Bounding H² instead of H: eight Majorana fermions with six couplings

The γᵢ are Hermitian, with γᵢγⱼ + γⱼγᵢ = 2δᵢⱼ, and act on 16 states, of both fermion parities. A string is a Hermitian product such as iγ₁γ₂, and squares to 1. Enclose the lowest eigenvalue E₀ of
  (a) H = −2iγ₃γ₆ + γ₁γ₂γ₄γ₈ − γ₁γ₃γ₆γ₇ − 2γ₁γ₄γ₆γ₈ − 2γ₂γ₅γ₆γ₇ − 2γ₂γ₅γ₇γ₈
  (b) H = iγ₃γ₆ + γ₁γ₂γ₄γ₈ + γ₁γ₃γ₆γ₇ − γ₁γ₄γ₆γ₈ − γ₂γ₅γ₆γ₇ − γ₂γ₅γ₇γ₈
  (c) H = 3iγ₃γ₆ + 4γ₁γ₂γ₄γ₈ + γ₁γ₃γ₆γ₇ + 2γ₁γ₄γ₆γ₈ + 2γ₂γ₅γ₆γ₇ − 2γ₂γ₅γ₇γ₈

Bounds are rounded outwards (lower ones down, upper ones up). Percentages come from the rounded numbers as printed.

(a) A sum Σ aP of mutually anticommuting strings squares to Σ a², so it is at least −√(Σ a²). Splitting the terms into such groups,
  −2iγ₃γ₆ − 2γ₂γ₅γ₆γ₇ − 2γ₁γ₄γ₆γ₈ ≥ −√(4 + 4 + 4) = −2√3
  −γ₁γ₃γ₆γ₇ − 2γ₂γ₅γ₇γ₈ ≥ −√(1 + 4) = −√5
  γ₁γ₂γ₄γ₈ ≥ −1
and E₀ ≥ −1 − 2√3 − √5 ≥ −6.7002.

In H², only commuting pairs leave cross terms:
  2(−2iγ₃γ₆)(γ₁γ₂γ₄γ₈) = 4iγ₁γ₂γ₃γ₄γ₆γ₈
  2(−2iγ₃γ₆)(−γ₁γ₃γ₆γ₇) = −4iγ₁γ₇
  2(−2iγ₃γ₆)(−2γ₂γ₅γ₇γ₈) = −8iγ₂γ₃γ₅γ₆γ₇γ₈
  2(γ₁γ₂γ₄γ₈)(−2γ₂γ₅γ₇γ₈) = −4γ₁γ₄γ₅γ₇
  2(−γ₁γ₃γ₆γ₇)(−2γ₁γ₄γ₆γ₈) = 4γ₃γ₄γ₇γ₈
  2(−γ₁γ₃γ₆γ₇)(−2γ₂γ₅γ₆γ₇) = 4γ₁γ₂γ₃γ₅
So H² = 18 + 4iγ₁γ₂γ₃γ₄γ₆γ₈ − 4iγ₁γ₇ − 8iγ₂γ₃γ₅γ₆γ₇γ₈ − 4γ₁γ₄γ₅γ₇ + 4γ₃γ₄γ₇γ₈ + 4γ₁γ₂γ₃γ₅.

Grouping again,
  4γ₁γ₂γ₃γ₅ − 4iγ₁γ₇ + 4γ₃γ₄γ₇γ₈ − 8iγ₂γ₃γ₅γ₆γ₇γ₈ ≤ √(16 + 16 + 16 + 64) = 4√7
  −4γ₁γ₄γ₅γ₇ + 4iγ₁γ₂γ₃γ₄γ₆γ₈ ≤ 8 (term by term)
Thus H² ≤ 26 + 4√7 and E₀ ≥ −6.0484.

For an upper bound, start from the uniform mixture with iγ₃γ₆ = γ₂γ₅γ₇γ₈ = 1, γ₁γ₂γ₄γ₈ = −1. With c = cos θ and s = sin θ, U = exp(iθG/2) has U†PU = cP + i·sPG if P anticommutes with G. Apply U in turn for
  G = iγ₆γ₈, c₁ = 12/13, s₁ = 5/13
  G = iγ₂γ₆, c₂ = 12/13, s₂ = 5/13
  G = iγ₂γ₃γ₄γ₆γ₇γ₈, c₃ = 40/41, s₃ = 9/41
Only products of the fixed strings have nonzero means in the starting state, so ⟨iγ₃γ₆⟩ = c₁c₂ = 144/169, ⟨γ₁γ₂γ₄γ₈⟩ = −c₁c₂c₃ = −5760/6929, ⟨γ₁γ₃γ₆γ₇⟩ = c₁c₂s₃ = 1296/6929, ⟨γ₁γ₄γ₆γ₈⟩ = c₁s₂c₃ = 2400/6929, ⟨γ₂γ₅γ₆γ₇⟩ = s₁c₃ = 200/533, ⟨γ₂γ₅γ₇γ₈⟩ = c₁c₂c₃ = 5760/6929. This gives ⟨H⟩ = −2·(144/169) − 5760/6929 − 1296/6929 − 2·(2400/6929) − 2·(200/533) − 2·(5760/6929) ≤ −5.8282.

Hence −6.0484 ≤ E₀ ≤ −5.8282, a gap of 3.8% of the trial energy's depth below the spectrum's mean (at 0). Numerically (uncertified) E₀ ≈ −5.9880, so the upper bound has 73% of the slack.

(b) Grouping the terms,
  γ₁γ₃γ₆γ₇ + γ₁γ₂γ₄γ₈ ≥ −√(1 + 1) = −√2
  −γ₂γ₅γ₆γ₇ − γ₁γ₄γ₆γ₈ − γ₂γ₅γ₇γ₈ ≥ −√(1 + 1 + 1) = −√3
  iγ₃γ₆ ≥ −1
and E₀ ≥ −1 − √2 − √3 ≥ −4.1463.

The cross terms are
  2(iγ₃γ₆)(γ₁γ₂γ₄γ₈) = −2iγ₁γ₂γ₃γ₄γ₆γ₈
  2(iγ₃γ₆)(γ₁γ₃γ₆γ₇) = −2iγ₁γ₇
  2(iγ₃γ₆)(−γ₂γ₅γ₇γ₈) = 2iγ₂γ₃γ₅γ₆γ₇γ₈
  2(γ₁γ₂γ₄γ₈)(−γ₂γ₅γ₇γ₈) = −2γ₁γ₄γ₅γ₇
  2(γ₁γ₃γ₆γ₇)(−γ₁γ₄γ₆γ₈) = −2γ₃γ₄γ₇γ₈
  2(γ₁γ₃γ₆γ₇)(−γ₂γ₅γ₆γ₇) = −2γ₁γ₂γ₃γ₅
So H² = 6 − 2iγ₁γ₂γ₃γ₄γ₆γ₈ − 2iγ₁γ₇ + 2iγ₂γ₃γ₅γ₆γ₇γ₈ − 2γ₁γ₄γ₅γ₇ − 2γ₃γ₄γ₇γ₈ − 2γ₁γ₂γ₃γ₅.

Grouping again,
  −2γ₁γ₂γ₃γ₅ − 2iγ₁γ₇ − 2iγ₁γ₂γ₃γ₄γ₆γ₈ − 2γ₃γ₄γ₇γ₈ ≤ √(4 + 4 + 4 + 4) = 4
  −2γ₁γ₄γ₅γ₇ + 2iγ₂γ₃γ₅γ₆γ₇γ₈ ≤ 4 (term by term)
Thus H² ≤ 14 and E₀ ≥ −√14 ≥ −3.7417.

For an upper bound, start from the uniform mixture with iγ₃γ₆ = γ₁γ₂γ₄γ₈ = −1, γ₂γ₅γ₇γ₈ = 1. Apply U in turn for
  G = iγ₂γ₃γ₄γ₆γ₇γ₈, c₁ = 15/17, s₁ = −8/17
  G = γ₁γ₃γ₄γ₈, c₂ = 12/13, s₂ = −5/13
  G = γ₂γ₃γ₅γ₇, c₃ = 12/13, s₃ = −5/13
Then ⟨iγ₃γ₆⟩ = −c₂c₃ = −144/169, ⟨γ₁γ₂γ₄γ₈⟩ = −c₁c₂c₃ = −2160/2873, ⟨γ₁γ₃γ₆γ₇⟩ = s₁ = −8/17, ⟨γ₁γ₄γ₆γ₈⟩ = −s₂ = 5/13, ⟨γ₂γ₅γ₆γ₇⟩ = −c₂s₃ = 60/169, ⟨γ₂γ₅γ₇γ₈⟩ = c₁c₂c₃ = 2160/2873. This gives ⟨H⟩ = −144/169 − 2160/2873 − 8/17 − 5/13 − 60/169 − 2160/2873 ≤ −3.5659.

Hence −3.7417 ≤ E₀ ≤ −3.5659, a gap of 4.9% of the trial energy's depth below the spectrum's mean (at 0). Numerically E₀ ≈ −3.6458, so the lower bound has 55% of the slack.

(c) Grouping the terms,
  γ₁γ₃γ₆γ₇ − 2γ₂γ₅γ₇γ₈ ≥ −√(1 + 4) = −√5
  2γ₂γ₅γ₆γ₇ + 4γ₁γ₂γ₄γ₈ + 2γ₁γ₄γ₆γ₈ ≥ −√(4 + 16 + 4) = −2√6
  3iγ₃γ₆ ≥ −3
and E₀ ≥ −3 − √5 − 2√6 ≥ −10.1351.

The cross terms are
  2(3iγ₃γ₆)(4γ₁γ₂γ₄γ₈) = −24iγ₁γ₂γ₃γ₄γ₆γ₈
  2(3iγ₃γ₆)(γ₁γ₃γ₆γ₇) = −6iγ₁γ₇
  2(3iγ₃γ₆)(−2γ₂γ₅γ₇γ₈) = 12iγ₂γ₃γ₅γ₆γ₇γ₈
  2(4γ₁γ₂γ₄γ₈)(−2γ₂γ₅γ₇γ₈) = −16γ₁γ₄γ₅γ₇
  2(γ₁γ₃γ₆γ₇)(2γ₁γ₄γ₆γ₈) = 4γ₃γ₄γ₇γ₈
  2(γ₁γ₃γ₆γ₇)(2γ₂γ₅γ₆γ₇) = 4γ₁γ₂γ₃γ₅
So H² = 38 − 24iγ₁γ₂γ₃γ₄γ₆γ₈ − 6iγ₁γ₇ + 12iγ₂γ₃γ₅γ₆γ₇γ₈ − 16γ₁γ₄γ₅γ₇ + 4γ₃γ₄γ₇γ₈ + 4γ₁γ₂γ₃γ₅.

Grouping again,
  4γ₁γ₂γ₃γ₅ − 6iγ₁γ₇ − 24iγ₁γ₂γ₃γ₄γ₆γ₈ + 4γ₃γ₄γ₇γ₈ ≤ √(16 + 36 + 576 + 16) = 2√161
  −16γ₁γ₄γ₅γ₇ + 12iγ₂γ₃γ₅γ₆γ₇γ₈ ≤ 28 (term by term)
Thus H² ≤ 66 + 2√161 and E₀ ≥ −9.5592.

For an upper bound, start from the uniform mixture with iγ₃γ₆ = γ₁γ₂γ₄γ₈ = −1, γ₂γ₅γ₇γ₈ = 1. Apply U in turn for
  G = iγ₆γ₈, c₁ = 40/41, s₁ = −9/41
  G = iγ₂γ₆, c₂ = 40/41, s₂ = −9/41
Then ⟨iγ₃γ₆⟩ = ⟨γ₁γ₂γ₄γ₈⟩ = −c₁c₂ = −1600/1681, ⟨γ₁γ₃γ₆γ₇⟩ = 0, ⟨γ₁γ₄γ₆γ₈⟩ = c₁s₂ = −360/1681, ⟨γ₂γ₅γ₆γ₇⟩ = s₁ = −9/41, ⟨γ₂γ₅γ₇γ₈⟩ = c₁c₂ = 1600/1681. This gives ⟨H⟩ = 3·(−1600/1681) + 4·(−1600/1681) + 2·(−360/1681) + 2·(−9/41) − 2·(1600/1681) ≤ −9.4336.

Hence −9.5592 ≤ E₀ ≤ −9.4336, a gap of 1.3% of the trial energy's depth below the spectrum's mean (at 0). Numerically E₀ ≈ −9.5358, so the upper bound has 81% of the slack.